Order of two Bloch levels at A in a hexagonal lattice with space group P6/mmm

A particle in the infinite continuum has H = −∇² + V, with

V = 0.1 C₁ − 0.05 C₂ + 0.1 C₃
C₁ = cos z
C₂ = [cos x + cos y + cos(x − y)] cos z
C₃ = cos 2z

The coordinates are the phases bᵢ·r of the cell's reciprocal basis, so ∇² = ∂x² + ∂x∂y + ∂y² + 0.5∂z², with energies in units of ħ²b₁²/2m. Reciprocal vectors G = (h, j, l) have integer entries, and |G|² = h² + hj + j² + 0.5l².

At Bloch vector k = (0, 0, 1/2), sector A is even under (x, y, z) → (−x, −x + y, z) and (x, x − y, z), and odd under (x − y, −y, −z). Sector B is even under (−x + y, y, z), (−x, −x + y, z) and (y, x, −z). Bound their lowest levels, E_A and E_B, and Δ = E_B − E_A.

Bounds and percentage ranges are rounded outwards (lower limits down, upper ones up). Percentages, and bounds on Δ for this V, come from the printed numbers.

Term by term V ≥ −(0.1×1 + 0.05×3 + 0.1×1) = −0.35, and subdividing the cell proves V ≥ v = −0.139.

Sector A has symmetrized waves of kinetic energy 0.125, 1.125, 1.125, …, of which ten are needed.

function | kinetic energy t | mean square
f₁ = sin(z/2) | 0.125 | 1/2
f₂ = [cos x + cos y + cos(x − y)] sin(z/2) | 1.125 | 3/4
f₃ = sin(3z/2) | 1.125 | 1/2
f₄ = [cos x + cos y + cos(x − y)] sin(3z/2) | 2.125 | 3/4
f₅ = [cos(2x − y) + cos(x − 2y) + cos(x + y)] sin(z/2) | 3.125 | 3/4
f₆ = sin(5z/2) | 3.125 | 1/2
f₇ = [cos 2x + cos 2y + cos(2x − 2y)] sin(z/2) | 4.125 | 3/4
f₈ = [cos(2x − y) + cos(x − 2y) + cos(x + y)] sin(3z/2) | 4.125 | 3/4
f₉ = [cos x + cos y + cos(x − y)] sin(5z/2) | 4.125 | 3/4
f₁₀ = [cos 2x + cos 2y + cos(2x − 2y)] sin(3z/2) | 5.125 | 3/4

C₁f₁ = −(1/2) f₁ + (1/2) f₃
C₂f₁ = −(1/2) f₂ + (1/2) f₄
C₃f₁ = −(1/2) f₃ + (1/2) f₆
Vf₁ = −0.05 f₁ + 0.025 f₂ − 0.025 f₄ + 0.05 f₆
C₁f₂ = −(1/2) f₂ + (1/2) f₄
C₂f₂ = −(3/4) f₁ − (1/2) f₂ + (3/4) f₃ + (1/2) f₄ − (1/2) f₅ − (1/4) f₇ + (1/2) f₈ + (1/4) f₁₀
C₃f₂ = −(1/2) f₄ + (1/2) f₉
Vf₂ = 0.0375 f₁ − 0.025 f₂ − 0.0375 f₃ − 0.025 f₄ + 0.025 f₅ + 0.0125 f₇ − 0.025 f₈ + 0.05 f₉ − 0.0125 f₁₀

So f₁ has energy θ = 0.125 − 0.05 = 0.075, and squared couplings (after normalization) w₂ = 0.025²×(3/2) = 0.0009375, w₄ = 0.025²×(3/2) = 0.0009375 and w₆ = 0.05² = 0.0025. Orthogonal to f₁ and f₂, H ≥ t + v ≥ 1.125 − 0.139 = 0.986. So E = 0.0727 is a lower bound if the Schur complement of H − E on f₁ and f₂ is nonnegative. Each other function lowers that by at most the product of its couplings over t + v − E, which leaves 1/2 × [[a, b], [b, c]], with
a = 0.0023 − 0.0009375/1.9133 − 0.0025/2.9133 ≥ 0.00095
c = 1.54095 − (9/6400)/0.9133 − 0.0009375/1.9133 − 0.0009375/2.9133 − (63/12800)/3.9133 − (3/12800)/4.9133 ≥ 1.53729
|b| = |0.0375 − 0.0009375/1.9133| ≤ 0.03702
As a > 0 and ac ≥ b², E_A ≥ 0.0727. From above, f₁ + u f₂ has energy (0.075 + 0.075 u + 1.65 u²)/(1 + 1.5 u²), and u = −0.024 gives E_A ≤ 0.0741.

Sector B starts at t = 0.125, 1.125, 1.125, …, of which seven are needed.

function | t | mean square
g₁ = cos(z/2) | 0.125 | 1/2
g₂ = [cos x + cos y + cos(x − y)] cos(z/2) | 1.125 | 3/4
g₃ = cos(3z/2) | 1.125 | 1/2
g₄ = [cos x + cos y + cos(x − y)] cos(3z/2) | 2.125 | 3/4
g₅ = cos(5z/2) | 3.125 | 1/2
g₆ = [cos x + cos y + cos(x − y)] cos(5z/2) | 4.125 | 3/4
g₇ = cos(7z/2) | 6.125 | 1/2

C₁g₁ = (1/2) g₁ + (1/2) g₃
C₂g₁ = (1/2) g₂ + (1/2) g₄
C₃g₁ = (1/2) g₃ + (1/2) g₅
Vg₁ = 0.05 g₁ − 0.025 g₂ + 0.1 g₃ − 0.025 g₄ + 0.05 g₅
C₁g₃ = (1/2) g₁ + (1/2) g₅
C₂g₃ = (1/2) g₂ + (1/2) g₆
C₃g₃ = (1/2) g₁ + (1/2) g₇
Vg₃ = 0.1 g₁ − 0.025 g₂ + 0.05 g₅ − 0.025 g₆ + 0.05 g₇

Here θ = 0.125 + 0.05 = 0.175, and w₂ = 0.025²×(3/2) = 0.0009375, w₃ = 0.1² = 0.01, w₄ = 0.025²×(3/2) = 0.0009375 and w₅ = 0.05² = 0.0025. Keeping g₁ and g₃, with E = 0.1624 below 1.125 − 0.139:
a = 0.0126 − 0.0009375/0.8236 − 0.0009375/1.8236 − 0.0025/2.8236 ≥ 0.01006
c = 0.9626 − 0.0009375/0.8236 − 0.0025/2.8236 − 0.0009375/3.8236 − 0.0025/5.8236 ≥ 0.9599
|b| = |0.1 − 0.0009375/0.8236 − 0.0025/2.8236| ≤ 0.09798
As a > 0 and ac ≥ b², E_B ≥ 0.1624. From above, g₁ + u g₃ has energy (0.175 + 0.2 u + 1.125 u²)/(1 + u²), and u = −0.1 gives E_B ≤ 0.1647.

So far 0.0883 ≤ Δ ≤ 0.092, which already puts A lower. Now let P project on a sector's n functions of least kinetic energy, listed above or not. Ritz's upper bound ignores the rest. Schur's lower bound keeps the couplings to them, but lowers V to −0.139 among them. Aronszajn's lowers W = V + 0.139 ≥ 0 to WP(PWP)⁻¹PW, and also bounds the second level, which Temple's inequality needs.

sector | n | Ritz (upper) | Schur | Aronszajn | Temple | (upper − best lower)/splitting | time
A | 1 | 0.0750 | 0.0726 | 0.0726 | 0.0701 | 2.7% | 5 ms
A | 3 | 0.0741 | 0.0727 | 0.0727 | 0.0707 | 1.6% | 5 ms
A | 9 | 0.07284670 | 0.07284625 | 0.07284625 | 0.07284361 | 0.00050% | 5 ms
B | 1 | 0.175 | 0.160 | 0.161 | 0.157 | 16% | 5 ms
B | 3 | 0.1639 | 0.1626 | 0.1626 | 0.1608 | 1.4% | 5 ms
B | 9 | 0.1627558 | 0.1627496 | 0.1627496 | 0.1627178 | 0.0069% | 5 ms
B | 22 | 0.16274980 | 0.16274979 | 0.16274979 | 0.16274978 | 1.1×10⁻⁵% | 6 ms

Hence 0.08990309 ≤ Δ ≤ 0.08990355, and A is lower. Among all the levels at this k (uncertified), E_A is band 1 and E_B is band 2.

First-order perturbation theory gives Δ = 0.1. Second order gives 0.075 − 0.0009375/1 − 0.0009375/2 − 0.0025/3 ≈ 0.0727604 for A, which is provably too low, by 0.095% to 0.096% of |Δ|. For B it gives 0.175 − 0.0109375/1 − 0.0009375/2 − 0.0025/3 ≈ 0.1627604, which is provably too high, by about 0.012% of |Δ|.

By Hellmann–Feynman, ⟨C⟩ is a level's slope in that term's amplitude. The means in the converged states are uncertified, and the last column is proved.

term | mean in f₁ | in state A | in g₁ | in state B | Δ without the term
C₁ | −1/2 | −0.50 | 1/2 | 0.40 | [−0.000080, −0.000079]
C₂ | 0 | 0.05 | 0 | 0.05 | [0.0897, 0.0898]
C₃ | 0 | −0.02 | 0 | −0.12 | [0.0999, 0.1000]

Removing C₁ reverses the order.